Extinction rate of a population with dormancy

Each site of an infinite chain is empty (0) or holds a particle (active, A, or dormant, D). Strings of adjacent sites change as follows:
A → 0 at rate 1
A → D at rate 1.5
D → A at rate 0.75
A0 → AA and 0A → AA at rate 0.5 each
AD → AA and DA → AA at rate 1 each
A0 → 0A and 0A → A0 at rate 1.5 each
Bound the gap α above the empty state: the supremum of the rates at which the mean particle number decays exponentially from every finite start.

Bounds are rounded outwards (lower ones down, upper ones up). The percentage width comes from the printed bounds.

Let [w] count the occurrences of a pattern w, with * for any site, and let a prime denote the expected rate of change. Empty sites can be eliminated, as in [A0] = [A] − [AA] − [AD]. Then
[A]′ = −1.5[A] + 0.75[D] − [AA] + 0.5[AD] + 0.5[DA]
[D]′ = 1.5[A] − 0.75[D] − [AD] − [DA]
[AA]′ = [A] − 9[AA] + 1.25[AD] + 1.25[DA] + 4[A*A] − [AAA] + 1.5[AAD] − 2[ADA] + 1.5[DAA]
[AD]′ = 1.5[AA] − 5.75[AD] + 0.75[DD] + 2[A*D] − 0.5[AAD] − [ADA] − [ADD] + 1.5[DAD]
[DA]′ = 1.5[AA] − 5.75[DA] + 0.75[DD] − [ADA] + 2[D*A] − 0.5[DAA] + 1.5[DAD] − [DDA]
[DD]′ = 1.5[AD] + 1.5[DA] − 1.5[DD] − [ADD] − [DDA]

Lower bounds. These equations need not close. It is enough to find a combination F, at least a multiple of the particle number, with F′ ≤ −γF in every finite configuration; then α ≥ γ.
- F = [A] + [D] has F′ = −[AA] − 0.5[AD] − 0.5[DA]. On the configurations A, D, AA, AD, DA, DD, −F′/F is 0, 0, 0.50, 0.25, 0.25, 0. In general −F′ = [AA] + 0.5[AD] + 0.5[DA] ≥ 0, which does not show decay.
- F = 93[A] + 100[D] − 16[AA] − 17[AD] − 18[DA] − 18[DD] = 76[A] + 82[D] + 17[0A] + 17[0D] + [AA] + [D0] has F′ = −5.5[A] − 5.25[D] − 1.5[AA] − 2.75[AD] + 3[DA] + 0.75[DD] − 64[A*A] − 34[A*D] + 16[AAA] − 15.5[AAD] + 67[ADA] + 35[ADD] − 36[D*A] − 15[DAA] − 52.5[DAD] + 36[DDA]. On the configurations A, D, AA, AD, DA, DD, −F′/F is 0.059, 0.053, 0.074, 0.077, 0.044, 0.054. In general −F′ − 0.044F = 0.05[D] + 5.02[AA] + 1.906[AD] + 0.8[D0] + 0.842[DD] + 1.408[0A0] + 64[A0A] + 34[A0D] + 46.592[AAA] + 48.092[AAD] + 3[AD0] + 2[ADD] + 36[D0A] + 49.592[DAA] + 51.092[DAD] ≥ 0, so α ≥ 0.044.

Upper bounds. Ending the process once its particles span more than 2 sites only speeds the decay. The shapes A, D, AA, AD, DA, DD then have the generator G = [[−3.5,1.5,1,0,0,0], [0.75,−0.75,0,0,0,0], [2,0,−9,1.5,1.5,0], [0,1,1.75,−6.25,0,1.5], [0,1,1.75,0,−6.25,1.5], [0,0,0,0.75,0.75,−1.5]]. The vector f = (31, 56, 14, 20, 20, 26) has −Gf = (10.5, 18.75, 4, 5.5, 5.5, 9) ≤ 0.347f, so α ≤ 0.347. Widths 1, 2, 3, 5, 7 with f optimized give 0.389, 0.335, 0.279, 0.202, 0.161 (the last in 2 s).

An F with F′ ≥ −γF likewise gives α ≤ γ. Linear programs over the patterns up to each length, verified in integers, give:
length | α ≥ | α ≤ | seconds
1 | none | 0.591 | 0.2
2 | 0.0555 | 0.328 | 0.2
3 | 0.0829 | 0.219 | 0.3
4 | 0.0955 | 0.172 | 0.7
5 | 0.101 | 0.150 | 8

So 0.101 ≤ α ≤ 0.150, a width of 33% of the upper bound. Of the lengths tried, 2 is the first to prove exponential extinction.